A moment bootstrap for the ionic Hubbard model on the square lattice with flux π at n = 1

Spin-½ electrons move on an infinite two-dimensional lattice with sites A, B, C and D in each cell. Each cell's bonds, with the far end's cell offset in brackets, are A–B, A–C, C–D, B–A(1,0), D–C(1,0), C–A(0,1), with t = 1; B–D, D–B(0,1), with t = −1. Each site has four bonds.

  H = −Σ_bonds t T_ij + Σ_sites [(U/2) q_i² + ε q_i],

with T_ij = Σ_σ (c†_iσ c_jσ + h.c.) and q_i = n_i − 1. Here U = 8; ε = 0.5 on A and D; ε = −0.5 on B and C. There is n = 1 electron per site, and e is the ground-state energy per site. Which families of operators raise the lower bound on e most?

Bounds on e are rounded outwards (lower ones down, upper ones up). Gaps and percentages come from the rounded bounds.

For any operators O_a, the matrix ⟨O_a† O_b⟩ is positive semidefinite. The expectation values (moments) of a ground state averaged over the symmetries of H, particle–hole included, obey this. So the least energy of all symmetric moments that do, and that have the given density, is a lower bound, which a sum of squares certifies. Symmetries may change signs of c, so within a type a hopping on a bond of opposite t counts with a minus sign. Sites are named by position, so B10 is site B of cell (1,0). The equations of motion
  [c↑(A11), H] = −[c↑(B01) + c↑(C10) + c↑(B11) + c↑(C11)] + 0.5 c↑(A11) + 8(n↓(A11) − ½) c↑(A11),
  [c↑(B01), H] = [c↑(D00) + c↑(D01)] − [c↑(A01) + c↑(A11)] − 0.5 c↑(B01) + 8(n↓(B01) − ½) c↑(B01)
suggest which O to try.

Positive density matrices on single bonds, kept throughout, give e ≥ −2.4829. At that optimum the amplitudes g = ⟨c†_i↑ c_j↑⟩ around site A have Σg² = 4 × 0.4473² ≈ 0.800, above Pauli's limit ⟨n↑⟩(1 − ⟨n↑⟩) = 0.479 × 0.521 ≈ 0.250. Operators are taken from windows: those of radius 0 to 3, counted in bonds, around the sites A00 B00 C00 hold 3, 10, 21 and 36 sites. Taking as O every c_i and c†_i in the largest window gives −1.6819. That optimum has Σg² = 4 × 0.241² ≈ 0.232. The site is empty, spin up, spin down or doubly occupied with probabilities 0.0383, 0.4687, 0.4687 and 0.0243, for which Cauchy–Schwarz allows 0.4687(√0.0383 + √0.0243)² ≈ 0.058, so no state has these moments. Adding b_iσ = (2n_i,−σ − 1)c_iσ gives −0.8129. With windows of radius 0, 1, 2 and 3 this bound is −1.4739, −0.8361, −0.8144 and −0.8129.

Upper bounds come from trial states. Uncorrelated sites, filled at random so as to minimize just the on-site terms, have energy 0. A Hartree–Fock state (local spins up to 0.43, hardly any net spin) gives e ≤ −0.4980. Separate strips holding 7/8 of the bonds, in matrix-product states of bond dimension 120, give e ≤ −0.5303. A gap is the distance from a lower bound to −0.5303, relative to the energy 0.5303 gained over the uncorrelated sites.

Each round now tries every remaining family and keeps the best. One-site operators fill the window of radius 2, and the others that of radius 1, which has 12 bonds. Here a pair i, j is a bond; a triple i, j, k is any three connected sites; l is two bonds from i; S is the spin. Adjoints and all spin components are included. The 4-site ρ is the density matrix of the sites A00 B00 C00 D00. A ground state also has ⟨[H, O]⟩ = 0, which is tried for number-conserving O of low degree whose equation needs no new moments. Trials above a size limit were skipped. Each entry is the rise of the rounded lower bound, in percent of the distance 0.2826 from −0.8129 to the upper bound, and 0 stands for anything under 0.05.
family | new moments at first | round 1 | round 2 | round 3 | round 4 | round 5 | round 6
{n_i, n_i², S_i, c†_i c_j} | 132 | 0 | 0 | 0.1 | 0.1 | 0.3 | 0.1
{c_i c_i, c_i c_j} | 48 | 0 | 0 | 0 | 0 | 0.5 | 0.3
q_i c_j | 108 | 15.9 | 0.4 | 0.3 | kept | kept | kept
S_i c_j | 132 | 40.8 | kept | kept | kept | kept | kept
c†_i c_j c_j | 108 | 1.9 | 0.1 | 0.1 | 1.4 | kept | kept
{c†_i b_j, b†_i b_j} | 243 | 0 | 0 | 0 | 0 | 0 | not tried
q_i q_j c_k | 719 | 0 | 0 | not tried | not tried | not tried | not tried
q_i c_l | 191 | 0.2 | 0 | 0 | 0.8 | 0.5 | kept
S_i c_l | 238 | 3.1 | 3.9 | kept | kept | kept | kept
4-site ρ | 152 | 0 | 0.4 | 0 | 0 | 0.2 | 0.1
⟨[H, O]⟩ = 0 | 0 | 0 | 0 | 0 | 0 | 0.3 | 0.2
Once q_i c_j is in, the gain from c†_i c_j c_j grows from 0.1% to 1.4%. Once q_i c_j is in, the gain from q_i c_l grows from 0% to 0.8%. Most of what q_i c_j offered in round 1 is also supplied by S_i c_j. Most of what c†_i c_j c_j offered in round 1 is also supplied by S_i c_j.

In the ladder each row adds to those above it. The last columns are some uncertified means at one optimum. Sums and limits use their unrounded values.
added | moments | largest matrix | seconds for this solve alone | lower bound | gap | q_i² on A and D | q_i on A and D | q_i² on B and C | T_ij | S_i·S_j | Σg² | its Cauchy–Schwarz limit
bonds only | 10 | 4 | <0.1 | −2.4829 | 368% | 0.279 | −0.043 | 0.279 | 1.789 | −0.541 | 0.800 | 0.200
c_i | 26 | 36 | <0.1 | −1.6819 | 217% | 0.063 | −0.014 | 0.063 | 0.963 | −0.703 | 0.232 | 0.058
b_i | 62 | 72 | 0.1 | −0.8129 | 53% | 0.141 | −0.030 | 0.141 | 0.681 | −0.455 | 0.116 | 0.120
S_i c_j | 194 | 96 | 0.4 | −0.6976 | 32% | 0.153 | −0.030 | 0.153 | 0.648 | −0.270 | 0.105 | 0.129
S_i c_l | 535 | 130 | 2 | −0.6867 | 29% | 0.155 | −0.031 | 0.155 | 0.647 | −0.246 | 0.105 | 0.130
q_i c_j | 745 | 154 | 4 | −0.6858 | 29% | 0.155 | −0.030 | 0.155 | 0.646 | −0.246 | 0.104 | 0.130
c†_i c_j c_j | 992 | 178 | 5 | −0.6818 | 29% | 0.156 | −0.030 | 0.156 | 0.646 | −0.247 | 0.104 | 0.131
q_i c_l | 1418 | 212 | 10 | −0.6803 | 28% | 0.156 | −0.030 | 0.156 | 0.645 | −0.248 | 0.104 | 0.130
{c_i c_i, c_i c_j} | 1458 | 212 | 8 | −0.6794 | 28% | 0.156 | −0.030 | 0.156 | 0.644 | −0.249 | 0.104 | 0.131
A spin with four neighbours has Σ_j S_i·S_j ≥ −1.5. In the row 'b_i', site A holds a spin with probability 0.859, which allows −1.289, yet the sum is −1.819. The later rows respect this to 0.01 at that site.

From the bound −0.6794 after round 6, leaving out c_i costs 0.1306; b_i costs 0.0930; S_i c_j costs 0.0594; S_i c_l costs 0.0113; q_i c_j costs 0.0052; c†_i c_j c_j costs 0.0042; q_i c_l costs 0.0011; {c_i c_i, c_i c_j} costs 0.0009.

The gap 0.1491 of the best bound splits among the terms of H by the difference of their uncertified means (each T as on the first bond of its type):
term | coefficient per site | mean in the bound | in the best trial state | part of the gap
q_i² on A and D | 2 | 0.1562 | 0.1326 | −0.0472
q_i on A and D | 0.25 | −0.0303 | −0.0265 | 0.0010
q_i² on B and C | 2 | 0.1562 | 0.1326 | −0.0472
q_i on B and C | −0.25 | 0.0303 | 0.0265 | 0.0010
T_ij | −2 | 0.6445 | 0.5237 | 0.2416
These approximate parts add up to 0.1492.

Result: −0.6794 ≤ e ≤ −0.5303, a gap of 28%. The best mean-field energy found, −0.4980, is too high by 0.0323 to 0.1814.